Ising model on the tetragonal lattice of chains: how to share the energy among clusters

The infinite tetragonal lattice of chains consists of the integer points (x, y, z), with metric R² = 3x² + 3y² + z². Each site has a spin σ = ±1, and H = Σ J σᵢσⱼ − Σ h σᵢ, counting each pair once, with couplings labelled by symmetry class.

class | R² | example | pairs per site
1 | 1 | (0,0,0) to (0,0,1) | 1
2 | 3 | (0,0,0) to (1,0,0) | 2
3′ | 4 | (0,0,0) to (0,0,2), Δz = ±2 | 1

Bound the ground-state energy per site, E₀, for (J₁, J₂, J₃′, h) = (12, 2, 11, 14), (4, 1, 1, 9) and (5, −2, 1, 6).

With spatial averages M = ⟨σ⟩ and C = ⟨σᵢσⱼ⟩, the energy per site is E = J₁C₁ + 2J₂C₂ + J₃′C₃′ − hM. If a cluster's energy ε averages to E over its symmetry images, then E₀ ≥ min ε. Equal shares divide each coefficient by the number of such terms in the cluster. Optimized shares, from a linear program, move weight between terms that are congruent under the lattice's symmetries. Consistent marginals also allow differences of congruent products that are not in H, which average to zero too. Every bound is checked exactly on all states. The clusters need not be nested, and a site's letter also stands for its value.

sites | cluster | terms in M, C₁, C₂, C₃′ | states up to symmetry
5 | a (0,0,−1), b (−1,0,0), c (0,0,0), d (1,0,0), e (0,0,1) | 5, 2, 2, 1 | 18
6 | a (0,0,0), b (1,0,0), c (0,0,1), d (1,0,1), e (0,0,2), f (1,0,2) | 6, 4, 3, 2 | 24
8 | a (0,0,−1), b (1,0,−1), c (0,0,0), d (1,0,0), e (0,0,1), f (1,0,1), g (0,0,2), k (1,0,2) | 8, 6, 4, 4 | 76
12 | a (0,0,0), b (1,0,0), c (0,1,0), d (1,1,0), e (0,0,1), f (1,0,1), g (0,1,1), k (1,1,1), l (0,0,2), m (1,0,2), o (0,1,2), p (1,1,2) | 12, 8, 12, 4 | 378
13 | a (0,0,−1), b (0,−1,0), c (−1,0,0), d (0,0,0), e (1,0,0), f (0,1,0), g (0,0,1), k (0,−1,2), l (−1,0,2), m (0,0,2), o (1,0,2), p (0,1,2), r (0,0,3) | 13, 4, 8, 7 | 932

The 5-site cluster can be checked by hand. The table below lists its states up to symmetry, with their sums of the terms in M, C₁, C₂, C₃′, and their energies.
For (12, 2, 11, 14), equal shares for (M, C₁, C₂, C₃′) are (−14/5, 6, 2, 11), which gives ε₁ ≥ −89/5. Adding −(7/5)(a + e) + (7/5)(b + d), which averages to 0, gives ε₁′ ≥ −15.
For (4, 1, 1, 9), equal shares are (−9/5, 2, 1, 1), which gives ε₂ ≥ −52/5. Adding (7/15)(a + e) + (4/5)(b + d) − (38/15)c, which averages to 0, gives ε₂′ ≥ −16/3.
For (5, −2, 1, 6), equal shares are (−6/5, 5/2, −2, 1), which gives ε₃ ≥ −46/5. Adding −(3/10)(a + e) + (3/10)(b + d), which averages to 0, gives ε₃′ ≥ −8.

abcde | sums of its terms | 5ε₁ | 5ε₁′ | 5ε₂ | 3ε₂′ | 10ε₃ | 5ε₃′
+++++ | 5, 2, 2, 1 | 65 | 65 | −10 | −6 | −40 | −20
++++− | 3, 0, 2, −1 | −77 | −63 | −22 | −16 | −86 | −40
+++−+ | 3, 2, 0, 1 | 73 | 59 | −2 | −6 | 24 | 9
+++−− | 1, 0, 0, −1 | −69 | −69 | −14 | −16 | −22 | −11
++−++ | 3, −2, −2, 1 | −67 | −67 | −52 | −16 | −36 | −18
++−+− | 1, 0, −2, −1 | −89 | −75 | −24 | −2 | 18 | 12
++−−+ | 1, −2, 0, 1 | −19 | −33 | −24 | −4 | −52 | −29
++−−− | −1, 0, 0, −1 | −41 | −41 | 4 | 10 | 2 | 1
+−+−+ | 1, 2, −2, 1 | 81 | 53 | 6 | −6 | 88 | 38
+−+−− | −1, 0, −2, −1 | −61 | −75 | −6 | −16 | 42 | 18
+−−−+ | −1, −2, 2, 1 | 29 | 1 | 4 | 8 | −68 | −40
+−−−− | −3, 0, 2, −1 | 7 | −7 | 32 | 22 | −14 | −10
−+++− | 1, −2, 2, 1 | 1 | 29 | −14 | −14 | −92 | −40
−++−− | −1, −2, 0, 1 | 9 | 23 | −6 | −14 | −28 | −11
−+−+− | −1, 2, −2, 1 | 109 | 137 | 24 | 24 | 112 | 62
−+−−− | −3, 2, 0, 1 | 157 | 171 | 52 | 36 | 96 | 51
−−+−− | −3, −2, −2, 1 | 17 | 17 | 2 | −14 | 36 | 18
−−−−− | −5, 2, 2, 1 | 205 | 205 | 80 | 48 | 80 | 40

For (12, 2, 11, 14), take σ = −1 only where 2x + 2y + z ≡ 0, 1 mod 4 (4-site cell). Its moments (M, C₁, C₂, C₃′) are (0, 0, −1, −1), so E₀ ≤ −15. The table gives a lowest state of each cluster under equal shares, and its lower bounds. Gaps, in brackets, are relative to the ordering energy (a uniformly random configuration’s energy minus this one’s), 15. Consistent marginals gain nothing over optimized shares on these clusters.

sites | lowest state | equal | optimized
5 | ++−+− | −89/5 (19%) | −15
6 | +−++−+ | −17 (13%) | −15
8 | +−−+−++− | −19 (27%) | −15
12 | +−−+++++−++− | −17 (13%) | −15
13 | +++−+++−−+−−− | −1723/91 (26%) | −15

So E₀ = −15. On 5 sites equal shares pick ++−+−, which, averaged over the cluster's symmetries, gives ⟨b⟩ = 1 but ⟨a⟩ = 0, although these are congruent.

For (4, 1, 1, 9), take σ = −1 only where x + y − z ≡ 0 mod 3 (3-site cell). Its moments are (1/3, −1/3, −1/3, −1/3), so E₀ ≤ −16/3. Gaps, in brackets, are relative to the ordering energy, 16/3. Consistent marginals gain nothing over optimized shares on these clusters.

sites | lowest state | equal | optimized
5 | ++−++ | −52/5 (95%) | −16/3
6 | +++−−+ | −17/3 (6.3%) | −16/3
8 | +++−−+++ | −35/6 (9.4%) | −16/3
12 | +++++−−+−++− | −17/3 (6.3%) | −16/3
13 | +++−+++++−+++ | −146/13 (111%) | −16/3

So E₀ = −16/3. On 5 sites equal shares pick ++−++, which gives ⟨c⟩ = −1 but ⟨a⟩ = 1.

For (5, −2, 1, 6), take σ = −1 only where z ≡ 0 mod 2 (2-site cell). Its moments are (0, −1, 1, 1), so E₀ ≤ −8. Gaps, in brackets, are relative to the ordering energy, 8. Consistent marginals gain nothing over optimized shares on these clusters.

sites | lowest state | equal | optimized
5 | −+++− | −46/5 (15%) | −8
6 | ++−−++ | −10 (25%) | −8
8 | ++++−−++ | −26/3 (8.3%) | −8
12 | ++++−−−−++++ | −10 (25%) | −8
13 | −+++++−+++++− | −146/13 (40%) | −8

So E₀ = −8.

The linear programs for the two largest clusters took 0.2 s on 12 sites and 0.3 s on 13 sites.